Pairing of 9 active electrons in Hückel levels of a truncated icosahedron: quasi-spin bounds

Above a frozen core, the model keeps four levels (g_u, g_g+h_g, h_u, t_1u) at ε = 0, 0.56, 0.94, 1.7 (in model units), with room for 4, 9, 5, 3 time-reversed pairs. Of the 9 electrons, one in g_g+h_g stays unpaired (seniority 1), and its fixed energy 0.56 is left out. With p_j pairs in level j, and S₊ = Σ S_j₊ creating a pair in any state,
H = 1.12 p₂ + 1.88 p₃ + 3.4 p₄ − G S₊S₋, G = 0.08.
Bound the lowest energy E in this sector.

Bounds are rounded outwards (lower ones down, upper ones up), and the terms that go into them to the safe side. Gaps come from the printed numbers, unless stated otherwise.

Blocking leaves Ω = 4, 8, 5, 3 places for 4 pairs. The levels are quasi-spins 2, 4, 5/2, 3/2, with S_j₊S_j₋ = p_j(Ω_j − p_j + 1). The Fermi sea p = (4, 0, 0, 0) gives E ≤ 0 − 0.08·(4·1) = −0.32. The total quasi-spin is ≤ 10, so its Casimir gives S₊S₋ ≤ 4·17 = 68 and E ≥ 0 − 0.08·68 = −5.44. The state φ that attains 68 fills each level to 1/5, and has energy (1/5)·28.56 − 5.44 ≤ 0.272.

Cooper pairs as bosons. Since p_j ≥ S_j₊S_j₋/Ω_j, Cauchy–Schwarz shows that each pair has at least the energy z, for any z < 0 with G Σ Ω_j/(2ε_j − z) ≤ 1. At z = −0.725 that sum is 0.08·(4/0.725 + 8/1.845 + 5/2.605 + 3/4.125) < 1, so E ≥ 4·(−0.725) ≥ −2.900.

Two-level pieces. Write H as a sum of three pieces, each with one step of the spectrum and a share of G, so that E is at least the sum of their minima. With q pairs above level k, a piece is tridiagonal in q, for two quasi-spins that Perron–Frobenius makes maximal.
k | piece | quasi-spins | q | lowest ≥
1 | 1.12 q − 0.0584 S₊S₋ | 2, 8 | 0 to 4 | −1.1830
2 | 0.76 q − 0.0208 S₊S₋ | 6, 4 | 0 to 4 | −0.9111
3 | 1.52 q − 0.0008 S₊S₋ | 17/2, 3/2 | 0 to 3 | −0.0449
Piece 1 has diagonal (−0.2336, −0.1648, 0.1376, 0.6736, 1.4432) and off-diagonal −0.0584·(8, √180, √252, √208). Shifted by 1.1830, its pivots are 0.949, 0.788, 0.542, 0.270, 0.0024 > 0.
Piece 2 has diagonal (−0.7488, −0.0304, 0.7712, 1.656, 2.624) and off-diagonal −0.0208·(√288, √420, √396, √240). Shifted by 0.9111, its pivots are 0.162, 0.113, 0.0740, 0.253, 3.1 > 0.
Piece 3 has diagonal (−0.0448, 1.4816, 3.0112, 4.544) and off-diagonal −0.0008·(√168, √180, √96). Shifted by 0.0449, its pivots are 0.000100, 0.451, 3.06, 4.6 > 0.
Summing all three, E ≥ −2.139.

Cauchy–Schwarz. With weights w = 0.31, 0.41, 0.21, 0.07 of sum 1, S₊S₋ ≤ Σ S_j₊S_j₋/w_j, so H ≥ Σ f_j(p_j) with convex f_j:
f₁ = −(0.08/0.31) p(5 − p), increments −1.032, −0.516, 0, 0.516
f₂ = 1.12 p − (0.08/0.41) p(9 − p), increments −0.441, −0.051, 0.340, 0.730, 1.120, 1.510, 1.900, 2.291
f₃ = 1.88 p − (0.08/0.21) p(6 − p), increments −0.025, 0.737, 1.499, 2.261, 3.023
f₄ = 3.4 p − (0.08/0.07) p(4 − p), increments −0.029, 2.257, 4.543
The 4 smallest increments end at −0.051 (next: −0.029) and give p = (2, 2, 0, 0), so E ≥ −1.5484 − 0.4918 + 0 + 0 ≥ −2.041.

Barta. No off-diagonal element of H is positive, so E is at least the least local energy Hψ/ψ of any ψ > 0. With the amplitude Π x_j^p_j on each placement of the 4 pairs, Hψ/ψ = Σ 2ε_j p_j − G[4 + (Σ p_j/x_j)(Σ (Ω_j − p_j) x_j)]. For x = 1, 0.393, 0.278, 0.175, the five lowest of the 34 fillings p and the highest are
(0, 0, 4, 0): 7.52 − 0.08·(4 + 14.3885·7.947) ≥ −1.948
(4, 0, 0, 0): 0 − 0.08·(4 + 4·5.059) ≥ −1.939
(0, 0, 1, 3): 12.08 − 0.08·(4 + 20.74·8.256) ≥ −1.939
(0, 4, 0, 0): 4.48 − 0.08·(4 + 10.1782·7.487) ≥ −1.937
(0, 1, 3, 0): 6.76 − 0.08·(4 + 13.3359·7.832) ≥ −1.916
(2, 0, 0, 2): 6.8 − 0.08·(4 + 13.4286·6.709) ≥ −0.728
So E ≥ −1.948.

The projected BCS state (S₁₊ + 0.38 S₂₊ + 0.25 S₃₊ + 0.15 S₄₊)⁴|blocked⟩/4! has a squared norm of about 15.7, the t⁴ coefficient of (1 + t)⁴ (1 + 0.1444 t)⁸ (1 + 0.0625 t)⁵ (1 + 0.0225 t)³. It has ⟨p⟩ ≈ 2.38, 1.20, 0.344, 0.0764 and, from unrounded values, Σ 2ε_j⟨p_j⟩ ≤ 2.24628 and ⟨S₊S₋⟩ ≥ 48.0797, so E ≤ 2.24628 − 0.08·48.0797 ≤ −1.6000. Barta's least and greatest local energies Hψ/ψ for a converged ψ > 0 (34 components, 10 ms) give −1.6060 ≤ E ≤ −1.6059, with ⟨p⟩ ≈ 2.40, 1.19, 0.341, 0.0718. That upper bound is a gain of 1.2859 on the sea, of which this projected state misses 0.46%.

The column G = 0.08 gives the gap from each lower bound above to −1.6059, as a share of that gain. The other two use their own gains, and retuned, unrounded bounds.
method | G = 0.02 | G = 0.08 | G = 0.32 | time
Casimir | 5519% | 298% | 34% | <1 ms
bosons | 6.1% | 101% | 19% | 70 ms
two-level pieces | 51% | 41% | 2.3% | 40 ms
Cauchy–Schwarz | 0.41% | 34% | 18% | 50 ms
Barta | 249% | 27% | 0.57% | 30 ms